Certifying the spin gap of maleic anhydride in the Hubbard model

The molecule is C₄H₂O₃, with the SMILES O=C1C=CC(=O)O1. Its seven heavy atoms, numbered in that order, have one π orbital each, and the seven bonds are 1–2–3–4–5–6, 2–7 and 5–7. The Hamiltonian is H = −t Σ hᵢⱼ + Σ εᵢnᵢ + U Σ nᵢ↑nᵢ↓, where hᵢⱼ = Σσ (c†ᵢσ cⱼσ + h.c.) hops along a bond. Here t = 1 and U = 1.5, so energies are in units of t. The site energy εᵢ is −1 on oxygens 1 and 6, −2.75 on oxygen 7, and 0 elsewhere.

For eight π electrons in this finite lattice model, E(S) is the lowest energy with total spin S. Which spin lies lowest, and by how much?

Bounds are rounded outwards (lower ones down, upper ones up). Gaps and percentages come from the rounded numbers.

The Hückel levels are −3.493, −1.732, −1.599, −1, 0, 1.342 and 1.732, so eight free electrons close a shell below a gap of 1.000. Atom by atom, the frontier orbitals are (0.50, 0, −0.50, −0.50, 0, 0.50, 0) at −1 and (0.41, −0.41, −0.41, 0.41, 0.41, −0.41, 0) at 0.

S | multiplets | free electrons | E(S) ≤ (numerical eigenvector)
0 | 490 | −15.65 | −12.074
1 | 588 | −14.65 | −11.397
2 | 140 | −11.71 | −9.082
3 | 7 | −8.24 | −6.743

The trial states suggest Δ = E(1) − E(0) ≈ 0.677, but a positive lower bound on Δ needs a lower bound on E(1) above −12.074. We minimize ⟨H⟩ over moments for which ⟨A†B⟩ is a positive semidefinite matrix, and verify the dual solution in interval arithmetic. The sector enters as ⟨A†Z⟩ = 0 for Z = Σnᵢ − 8 and the total Sᶻ − S and S⁺, which annihilate a multiplet's top state. Moments are averaged over the symmetry (1↔6, 2↔5, 3↔4). Rung 0 draws A and B from 1, cᵢσ, nᵢ, nᵢ↑nᵢ↓, cᵢ↑cᵢ↓ and the spins Sᵢ, and each later rung adds a family, all together with adjoints, spin-rotated images and i ↔ j.

rung | added | moments | seconds | E(0) ≥ | E(1) ≥ | Δ ≥ | Δ ≤
0 | – | 89 and 159 | 0.2 | −13.695 | −12.900 | −0.826 | 2.298
1 | nᵢ↓cᵢ↑ on the 7 atoms | 122 and 225 | 0.2 | −12.190 | −11.515 | 0.559 | 0.793
2 | Sᶻᵢcⱼ↑ + S⁻ᵢcⱼ↓ on the 7 bonds | 233 and 460 | 0.7 | −12.126 | −11.451 | 0.623 | 0.729
3 | Sᶻᵢcₖ↑ + S⁻ᵢcₖ↓ on the 9 pairs i, k two bonds apart | 452 and 975 | 3.2 | −12.095 | −11.434 | 0.640 | 0.698
4 | nᵢcⱼ↑ on the 7 bonds | 665 and 1425 | 8.8 | −12.091 | −11.418 | 0.656 | 0.694
5 | c†ᵢσ cⱼσ′ and cᵢσ cⱼσ′ on the 7 bonds | 747 and 1646 | 11 | −12.090 | −11.417 | 0.657 | 0.693
6 | c†ⱼ↓cᵢ↑cᵢ↓ on the 7 bonds | 999 and 2165 | 20 | −12.081 | −11.407 | 0.667 | 0.684

Rung 1 is the first to prove Δ > 0, and the last bracket is 2.5% as wide as the expected gap. For the other spins, rung 0 without the condition on S⁺ gives E(S) ≥ −10.032 for all S ≥ 2. So the ground state is a singlet, and these bounds put every other spin at least 0.667 higher. Here the sectors are small enough for verified Cholesky factorizations of H − E. With the numerical eigenvectors they give −12.0745 ≤ E(0) ≤ −12.0744 and −11.3971 ≤ E(1) ≤ −11.3970, so 0.6773 ≤ Δ ≤ 0.6775. The differences of each rung's two lower bounds, 0.675, 0.675, 0.661, 0.673, 0.673 and 0.674 from rung 1 on, are only estimates. At rung 6, a rotation-invariant mixture with only ⟨S²⟩ ≥ 2 has 999 moments and gives E(1) ≥ −11.808, a loss of 0.401. Keeping Sᶻ = 1 but dropping the condition on S⁺ gives −11.407, with no loss at these digits.

Some uncertified moments at rung 6, beside the symmetry-averaged trial states', are:

moment | S = 0, optimum | S = 0, trial | S = 1, optimum | S = 1, trial
⟨Sᶻ₁⟩ | 0.000 | 0.000 | 0.297 | 0.298
⟨Sᶻ₂⟩ | 0.000 | 0.000 | 0.039 | 0.038
⟨Sᶻ₃⟩ | 0.000 | 0.000 | 0.164 | 0.165
⟨Sᶻ₇⟩ | 0.000 | 0.000 | −0.001 | −0.002
⟨h₁₂⟩ | 1.512 | 1.519 | 1.075 | 1.077
⟨h₂₃⟩ | 0.848 | 0.842 | 1.213 | 1.219
⟨h₂₇⟩ | 0.716 | 0.715 | 0.738 | 0.737
⟨h₃₄⟩ | 1.574 | 1.580 | 0.960 | 0.955
electrons per orbital at −1.732 | 1.941 | 1.942 | 1.947 | 1.949
electrons per orbital at −1.599 | 1.971 | 1.973 | 1.910 | 1.915
electrons per orbital at −1.000 | 1.927 | 1.932 | 1.073 | 1.067
electrons per orbital at 0.000 | 0.111 | 0.103 | 1.010 | 1.014